Sturmian bounds for Li₅H₄¹⁸⁺ as a piece of the square lattice

Nuclei 1–9, of charges 1, 3, 1, 3, 3, 3, 1, 3, 1, are fixed in the xy plane at (0,1), (1,0), (1,1), (1,2), (2,1), (3,0), (3,1), (3,2) and (4,1), in units of 0.6. An electron in ℝ³, at distances r₁, …, r₉ from them, has H = −½Δ − 1/r₁ − 3/r₂ − 1/r₃ − 3/r₄ − 3/r₅ − 3/r₆ − 1/r₇ − 3/r₈ − 1/r₉ in atomic units. We enclose its ground energy E.

Bounds are rounded outwards (lower ones down, upper ones up), and the ratios Mv/v up for E's lower bound and down for its upper one. Gaps and percentages of −E come from the printed bounds.

The point group D₂h makes the sites within {1,9}, {2,4,6,8} and {3,7} equivalent. The table gives the distances Rᵢⱼ, the potential of the other charges Zⱼ, and ⟨H⟩ (rounded up) in each nucleus's own 1s orbital. Distances, overlaps and matrices are shown rounded, but used unrounded.
site | to 1,9 | to 2,4,6,8 | to 3,7 | to 5 | Σ Zⱼ/Rᵢⱼ | 1s energy
1 | 2.4 | 0.849 (×2), 1.90 (×2) | 0.6, 1.8 | 1.2 | 15.4 | −11.9
2 | 0.849, 1.90 | 1.2 (×2), 1.70 | 0.6, 1.34 | 0.849 | 14.4 | −18.6
3 | 0.6, 1.8 | 0.6 (×2), 1.34 (×2) | 1.2 | 0.6 | 22.5 | −14.0
5 | 1.2 (×2) | 0.849 (×4) | 0.6 (×2) | – | 19.1 | −23.0
Site 5 gives E ≤ −23.0, and merging all 19 units of charge gives E ≥ −180.5.

In the inner product of −½Δ + k²/2, k/rᵢ = Σₙ Pᵢₙ/n, where Pᵢₙ projects on the n² Sturmians of shell n about site i (hydrogen orbitals, all with exponent k). So H ≥ −k²/2 exactly when K = Σ ZᵢPᵢₙ/n is at most k (Birman–Schwinger). Past shell N, replacing 1/n by 1/(N+1) raises K and gives a lower bound on E, while replacing it by 0 gives an upper bound. As Σₙ Pᵢₙ = 1, either leaves a finite matrix.

For N = 1, K ≤ 9.5 + ½Σ ZᵢPᵢ₁, and that sum's nonzero eigenvalues are those of Mᵢⱼ = S(Rᵢⱼ)Zⱼ, with the overlap S(R) = (1+kR)e^(−kR). For a positive v, the top one lies between the least and greatest (Mv)ᵢ/vᵢ (Collatz–Wielandt). At k = 11.2, S(0.6) = 0.0093, S(0.849) = 0.00078 and the rest are under 0.0005. With v = 1 the greatest ratio is 3.029. So K ≤ 9.5 + 3.029/2 ≤ 11.2, and E ≥ −62.72.
For the upper bound, K ≥ Σ ZᵢPᵢ₁. At k = 4.2, S(0.6) = 0.283, S(0.849) = 0.129, S(1.2) = 0.039, S(1.34) = 0.024, S(1.70) = 0.0065, S(1.8) = 0.0045, S(1.90) = 0.0031 and the rest are under 0.0005. Here are M, with its columns summed over equivalent sites, and a v:
M | 1,9 | 2,4,6,8 | 3,7 | 5 | v | Mv/v
1 | 1.000 | 0.794 | 0.288 | 0.117 | 1 | 4.833
2 | 0.132 | 3.254 | 0.307 | 0.388 | 3 | 4.251
3 | 0.288 | 1.841 | 1.039 | 0.850 | 3 | 4.392
5 | 0.078 | 1.552 | 0.566 | 3 | 5 | 4.286
So K reaches 4.251 ≥ 4.2, and E ≤ −8.82.

More shells, with k tuned, give these bounds in interval arithmetic. Only functions invariant under D₂h are needed, as the ground state is positive.
N | functions | tail 19/(N+1) | lower | upper | gap/(−E) | time
1 | 4 | 19/2 | −60.6 | −9.0 | 218% | 50 ms
2 | 12 | 19/3 | −35.2 | −13.2 | 93% | 50 ms
3 | 29 | 19/4 | −26.9 | −17.3 | 40% | 40 ms
4 | 54 | 19/5 | −24.7 | −20.6 | 17% | 50 ms
6 | 144 | 19/7 | −23.92 | −23.28 | 2.7% | 80 ms
8 | 300 | 19/9 | −23.81 | −23.60 | 0.89% | 0.2 s
12 | 882 | 19/13 | −23.754 | −23.694 | 0.25% | 1.8 s
16 | 1944 | 19/17 | −23.742 | −23.715 | 0.11% | 10 s
From N = 8 to 16 the gap falls like N^−3.0. The upper bound passes site 5's −23.0 by N = 6. An uncertified Ritz calculation in 432 Gaussians gives −23.731.

A cut only misprices the weight beyond it. Here, uncertified, are the N = 16 trial state's weights ⟨Pᵢₙ⟩ in percent, the Gaussians' ⟨1/rᵢ⟩ = −∂E/∂Zᵢ, and the same derivative of the N = 2 lower bound.
site | n=1 | 2 | 3 | 4 | 5 | 6 | 7 | n>7 | ⟨1/rᵢ⟩ | at N=2
1 | 0.2 | 2.0 | 8.6 | 19.6 | 25.8 | 21.5 | 12.1 | 10.2 | 0.861 | 2.68
2 | 3.3 | 9.2 | 22.3 | 31.9 | 21.7 | 6.5 | 1.8 | 3.3 | 1.23 | 3.29
3 | 8.7 | 25.1 | 32.9 | 21.2 | 7.8 | 1.9 | 0.7 | 1.7 | 1.67 | 2.78
5 | 51.2 | 32.4 | 11.9 | 3.0 | 0.8 | 0.2 | 0.2 | 0.3 | 3.05 | 5.63
So ⟨−½Δ⟩ ≈ −23.73 + 2×0.861 + 12×1.23 + 2×1.67 + 3×3.05 ≈ 5.2. Cutting only some sites from 12 shells to 2 drops the lower bound from −23.76 to −30.24 for {2,4,6,8} (27% of −E), −24.96 for {1,9} (5.1%), −24.09 for {3,7} (1.4%) and −23.85 for {5} (0.38%).

Changing the charge of {3,7}, at N = 12:
charge | E
0.25 | [−21.297, −21.236]
0.5 | [−22.107, −22.046]
0.75 | [−22.925, −22.865]
1 | [−23.754, −23.694]
1.25 | [−24.593, −24.534]
1.5 | [−25.443, −25.384]
E is concave in it, with slope −2⟨1/r₃⟩. So the chords from 1 to 0.25 and 1.5 prove 1.5 ≤ ⟨1/r₃⟩ ≤ 1.75.